Quenched free energy of a disordered directed polymer on three lanes

A directed path runs along three lanes, and at each step stays, with weight x, or moves to an adjacent lane. It then gains the weight u, v or w of the lane it is in. Steps are independently of type A with (v, w) = (1, 4) or B with (v, w) = (4, 1), equally likely, and x = 2 and u = 1 throughout. Bound γ = lim ⟨ln Z⟩/N = −βf per step.

Bounds are rounded outwards (lower ones down, upper ones up), as are the least and greatest ratios below. Gaps come from the printed numbers.

The state is the lane. From the old state (row) to the new (column), the transfer matrices are A = [2 1 0; 1 2 4; 0 1 8] and B = [2 4 0; 1 8 1; 0 4 2].

By Jensen, averaging Z itself bounds γ from above: (1/2)A + (1/2)B = [4 5 0; 2 10 5; 0 5 10]/2 has the characteristic polynomial 4λ³ − 48λ² + 145λ − 100 and top eigenvalue 7.7277, so γ ≤ 2.0449. Multiplying each type's matrix by some c > 0 only adds ⟨ln c⟩ to γ, but can improve this annealed bound (Morita). Annealing shifts the types' frequencies to 0.475 and 0.525, and c = (12, 11) counters that. It gives [46 56 0; 23 112 59; 0 56 118]/2, with eigenvalue 88.7062, and subtracting (1/2) ln 12 + (1/2) ln 11 leaves γ ≤ 2.0440. Such weights on runs of 2, 3 and 4 steps give 2.03806, 2.037615 and 2.0375672. From below, ln Z is convex in the entries' logarithms, so each entry may be replaced by its geometric mean: [2 2 0; 1 4 2; 0 2 4] has eigenvalue 6.2491, and γ ≥ 1.8324.

End the product of matrices with the column e = (1, 2, 1), which doesn't change γ. A step M after the k steps W multiplies Z by a weighted mean of the ratios of WMe's components to We's, whatever came earlier. So the mean logarithms of the least and greatest ratio bound γ.
k = 0: Ae = (4, 9, 10): 4 to 10; Be = (10, 18, 10): 9 to 10. So (1/2) ln 4 + (1/2) ln 9 ≤ γ ≤ ln 10, or 1.791 ≤ γ ≤ 2.303.
k = 1: AAe = (17, 62, 89): 17/4 to 89/10; ABe = (38, 86, 98): 19/2 to 49/5; BAe = (44, 86, 56): 22/5 to 28/5; BBe = (92, 164, 92): 82/9 to 46/5. So (1/4) ln(17/4) + (1/4) ln(19/2) + (1/4) ln(22/5) + (1/4) ln(82/9) ≤ γ ≤ (1/4) ln(89/10) + (1/4) ln(49/5) + (1/4) ln(28/5) + (1/4) ln(46/5), or 1.847 ≤ γ ≤ 2.103.
k = 2: AAAe = (96, 497, 774): 96/17 to 774/89; AABe = (162, 602, 870): 162/17 to 870/89; ABAe = (174, 440, 534): 87/19 to 267/49; ABBe = (348, 788, 900): 174/19 to 450/49; BAAe = (282, 602, 426): 141/22 to 213/28; BABe = (420, 824, 540): 105/11 to 135/14; BBAe = (432, 788, 456): 108/23 to 114/23; BBBe = (840, 1496, 840): 374/41 to 210/23. So 1.949 ≤ γ ≤ 2.058.
k = 3: AAAAe = (689, 4186, 6689): 689/96 to 8.643; AAABe = (926, 4846, 7562): 463/48 to 9.771; AABAe = (788, 3190, 4712): 394/81 to 5.417; AABBe = (1484, 5524, 7988): 742/81 to 9.182; ABAAe = (1166, 3190, 4010): 583/87 to 7.510; ABABe = (1664, 4228, 5144): 832/87 to 9.633; ABBAe = (1652, 3832, 4436): 413/87 to 4.929; ABBBe = (3176, 7192, 8216): 794/87 to 9.129; BAAAe = (2180, 4846, 3536): 7.730 to 8.301; BAABe = (2732, 5848, 4148): 9.687 to 9.738; BABAe = (2108, 4228, 2828): 527/105 to 707/135; BABBe = (3848, 7552, 4952): 962/105 to 9.171; BBAAe = (2972, 5524, 3260): 743/108 to 815/114; BBABe = (4136, 7552, 4376): 517/54 to 547/57; BBBAe = (4016, 7192, 4064): 502/105 to 508/105; BBBBe = (7664, 13648, 7664): 9.122 to 958/105. The unrounded ratios give 2.004 ≤ γ ≤ 2.045.

Gaps are relative to the plain annealed bound's excess over the last row's midpoint, 0.0073.
k | sequences | γ ≥ | γ ≤ | gap | time
3 | 16 | 2.004 | 2.045 | 562% | <0.01 s
4 | 32 | 2.025 | 2.040 | 205% | <0.01 s
5 | 64 | 2.0334 | 2.0384 | 68% | <0.01 s
6 | 128 | 2.0361 | 2.0379 | 25% | <0.01 s
7 | 256 | 2.03706 | 2.03766 | 8.2% | <0.01 s
8 | 512 | 2.03739 | 2.03760 | 2.9% | <0.01 s
10 | 2,048 | 2.037540 | 2.037565 | 0.34% | 0.01 s
12 | 8,192 | 2.0375582 | 2.0375612 | 0.041% | 0.05 s
14 | 32,768 | 2.03756040 | 2.03756077 | 0.0051% | 0.2 s

The periodic chain AB = [5 16 1; 4 36 10; 1 40 17] grows at 1.9544 per step, below γ. Long pure stretches, with eigenvalues 8.6185 and 5 + √17, give 2.1824, above γ.